A quantum dot of 21 unit cubes in four layers

Layer 1:
· · · · ·
· · · · ·
· A · · ·
B C D · ·
· · · · ·

Layer 2:
· · · · ·
· · E · ·
· · · · ·
F G H · ·
· I · · ·

Layer 3:
· · J · ·
· K L M ·
· N O P Q
· R S T ·
· · · · ·

Layer 4:
· · · · ·
· · · · ·
· · U · ·
· · · · ·
· · · · ·

Layers are stacked along z, with x to the right and y up the page. Bound the lowest eigenvalue λ of the continuum −∇² in the union of A to U, with ψ = 0 on its surface. Where is the coarse lower bound's slack?

Bounds are rounded outwards (lower ones down, upper ones up). Gaps come from the printed bounds.

Enlarging the dot lowers λ, so the enclosing 5×5×4 box gives λ ≥ π²(1/25 + 1/25 + 1/16) ≥ 1.406. The ball of the same volume 21, with a radius just under 1.7115, lies lower too (Faber–Krahn), so λ ≥ π²/1.7115² ≥ 3.369. Along a wall-to-wall chord of length ℓ, the kinetic energy is at least π²/ℓ² per unit probability. Summed over the axis-parallel chords through a point, 1/ℓ² is 1/16 + 1/9 + 1/9 = 41/144 in S; 1/9 + 1/9 + 1/9 = 1/3 in R; 1/16 + 1/16 + 1/4 = 3/8 in O; 1/16 + 1/9 + 1/4 = 61/144 in L; 1/9 + 1/9 + 1/4 = 17/36 in C and G; 1/16 + 1/9 + 1 = 169/144 in N and P; and no less in A, B, D, E, F, H, I, J, K, M, Q, T and U. So λ ≥ 41π²/144 ≥ 2.810.

A plane section, which costs at least its own lowest level (certified separately), can replace two of the chords. Each cube then pays for its section and for the chord normal to it.

normal | sections and their lower bounds | a cheapest cube | λ ≥
x | DEHJLOSU 7.10; ACGIKNR 7.40; MPT 10.96; BF 12.33; Q 19.73 | O: 7.10 + π²/16 | 7.71
y | BCDFGHRST 2.68; NOPQU 8.03; EKLM 8.10; A, I, J 19.73 | S: 2.68 + π²/16 | 3.29
z | JKLMNOPQRST 2.02; ABCD, FGHI 8.10; E, U 19.73 | R: 2.02 + π²/9 | 3.11

The inscribed 3×3×1 box KLMNOPRST gives λ ≤ 11π²/9 ≤ 12.07. A better trial state mixes the normalized ground states of four boxes, each extended by zero: u₁ on KLMNOPRST (3×3×1, level 12.07), u₂ on CDGHRS (2×1×3, level 13.44), u₃ on EL (1×1×2, level 22.21) and u₄ on OU (1×1×2, level 22.21). Where they overlap, (∫uᵢuⱼ, ∫∇uᵢ·∇uⱼ) is (0.103, 0.342) for u₁u₂; (0.153, 0.718) for u₁u₃; (0.307, 1.44) for u₁u₄. These are rounded to the safe side, and ψ = 10u₁ + 4u₂ + u₃ + 2u₄ has ∫ψ² ≥ 144.58 and ∫|∇ψ|² ≤ 1632.41, so λ ≤ 11.30.

Hersch's method gives each shared face its own number p, and adds p∫ψ² over that face to the energy on one side and −p∫ψ² on the other, which changes nothing in total. Each cube then separates into intervals with these Robin coefficients at their ends (∞ at walls), and λ is at least the lowest cube's level. The table gives each interval's two coefficients and its ground state, with rounded constants and coordinates measured within the cube, and adds up the exact levels, each rounded down.

cube | x ends: ground state | y | z | level ≥
A | (∞, ∞): sin(πx) | (−3.3, ∞): sinh(3.29(1−y)) | (∞, ∞): sin(πz) | 9.86 − 10.83 + 9.86 = 8.89
B | (∞, −1.4): sinh(1.14x) | (∞, ∞): sin(πy) | (∞, −0.9): sin(0.542z) | −1.31 + 9.86 + 0.29 = 8.84
C | (1.4, 1.4): cos(1.50x − 0.75) | (∞, 3.3): sin(2.49y) | (∞, −0.9): sin(0.542z) | 2.25 + 6.22 + 0.29 = 8.76
D | (−1.4, ∞): sinh(1.14(1−x)) | (∞, ∞): sin(πy) | (∞, −0.9): sin(0.542z) | −1.31 + 9.86 + 0.29 = 8.84
E | (∞, ∞): sin(πx) | (∞, ∞): sin(πy) | (∞, −3.3): sinh(3.29z) | 9.86 + 9.86 − 10.83 = 8.89
F | (∞, −2.3): sinh(2.25x) | (∞, ∞): sin(πy) | (0.9, ∞): sin(1.99(1−z)) | −5.06 + 9.86 + 3.97 = 8.77
G | (2.3, 0.5): sin(1.38x + 0.54) | (3.3, ∞): sin(2.49(1−y)) | (0.9, −0.1): cos(0.746z − 0.88) | 1.90 + 6.22 + 0.55 = 8.67
H | (−0.5, ∞): sin(1.17(1−x)) | (∞, ∞): sin(πy) | (0.9, −1.5): cosh(1.54z + 0.67) | 1.35 + 9.86 − 2.37 = 8.84
I | (∞, ∞): sin(πx) | (∞, −3.3): sinh(3.29y) | (∞, ∞): sin(πz) | 9.86 − 10.83 + 9.86 = 8.89
J | (∞, ∞): sin(πx) | (−3.3, ∞): sinh(3.29(1−y)) | (∞, ∞): sin(πz) | 9.86 − 10.83 + 9.86 = 8.89
K | (∞, −1.6): sinh(1.43x) | (−0.6, ∞): sin(1.05(1−y)) | (∞, ∞): sin(πz) | −2.04 + 1.10 + 9.86 = 8.92
L | (1.6, 1.5): cos(1.56x − 0.80) | (−0.7, 3.3): sin(0.393(1−y) + 0.12) | (3.3, ∞): sin(2.49(1−z)) | 2.44 + 0.15 + 6.22 = 8.81
M | (−1.5, ∞): sinh(1.29(1−x)) | (−0.8, ∞): sin(0.759(1−y)) | (∞, ∞): sin(πz) | −1.66 + 0.57 + 9.86 = 8.77
N | (∞, −1): x | (−0.9, 0.6): cosh(0.963(1−y) + 0.73) | (∞, ∞): sin(πz) | −0.93 + 9.86 = 8.93
O | (1, 1.5): cos(1.42x − 0.61) | (−0.1, 0.7): cos(0.663y + 0.15) | (∞, 3.3): sin(2.49z) | 2.02 + 0.43 + 6.22 = 8.67
P | (−1.5, 3.3): sinh(1.43(1−x) + 0.47) | (0.4, 0.8): cos(1.03y − 0.37) | (∞, ∞): sin(πz) | −2.06 + 1.06 + 9.86 = 8.86
Q | (−3.3, ∞): sinh(3.29(1−x)) | (∞, ∞): sin(πy) | (∞, ∞): sin(πz) | −10.83 + 9.86 + 9.86 = 8.89
R | (∞, −0.2): sin(1.43x) | (∞, 0.9): sin(1.99y) | (0.1, ∞): sin(1.63(1−z)) | 2.05 + 3.97 + 2.66 = 8.68
S | (0.2, 1.7): cos(1.15x − 0.17) | (∞, 0.1): sin(1.63y) | (1.5, ∞): sin(2.17(1−z)) | 1.31 + 2.66 + 4.72 = 8.69
T | (−1.7, ∞): sinh(1.55(1−x)) | (∞, −0.4): sin(1.26y) | (∞, ∞): sin(πz) | −2.42 + 1.59 + 9.86 = 9.03
U | (∞, ∞): sin(πx) | (∞, ∞): sin(πy) | (−3.3, ∞): sinh(3.29(1−z)) | 9.86 + 9.86 − 10.83 = 8.89

Hence λ ≥ 8.67, set by G and O, which beats the planes' 7.71. Subdividing tightens this. Each row below uses the optimal p on its grid for the lower bound, and Rayleigh–Ritz with piecewise triquadratic functions for the upper one. Graded parts grow as 1:3:5 from both ends.

parts per side | numbers p | functions | lower | upper | gap/upper | time
1 | 27 | 55 | 8.75 | 10.37 | 16% | 10 ms
2 equal | 360 | 831 | 9.21 | 10.20 | 9.7% | 70 ms
4 equal | 3456 | 8575 | 9.62 | 10.09 | 4.7% | 0.8 s
4 graded | 3456 | 8575 | 9.74 | 10.06 | 3.2% | 0.8 s
6 graded | 12312 | 31295 | 9.87 | 10.04 | 1.7% | 6.0 s

With undivided cubes, the best p makes all 21 levels equal, and their Lagrange multipliers act as probabilities. On the best trial state the 21 inequalities have a total slack of 10.04 − 8.75 ≈ 1.3. The shares, uncertified, are:

cube | multiplier | trial probability | slack
O | 24.4% | 28.0% | 28.4%
S | 16.7% | 17.4% | 21.9%
R | 9.7% | 9.2% | 12.4%
G | 13.9% | 8.7% | 11.9%
L | 6.3% | 8.4% | 9.9%
N | 6.3% | 7.2% | 2.6%
P | 4.0% | 5.5% | 1.1%
H | 6.1% | 4.9% | 3.5%
T | 1.6% | 2.1% | 0.6%
C | 2.6% | 1.8% | 2.3%
K, M (each) | 1.0% | 1.6% | 0.4%
U | 2.2% | 1.3% | 2.2%
F | 1.0% | 0.5% | 0.4%
D | 0.5% | 0.5% | 0.1%
I | 1.2% | 0.4% | 0.7%
E | 0.6% | 0.4% | 0.8%
the other four together | 0.9% | 0.5% | 0.4%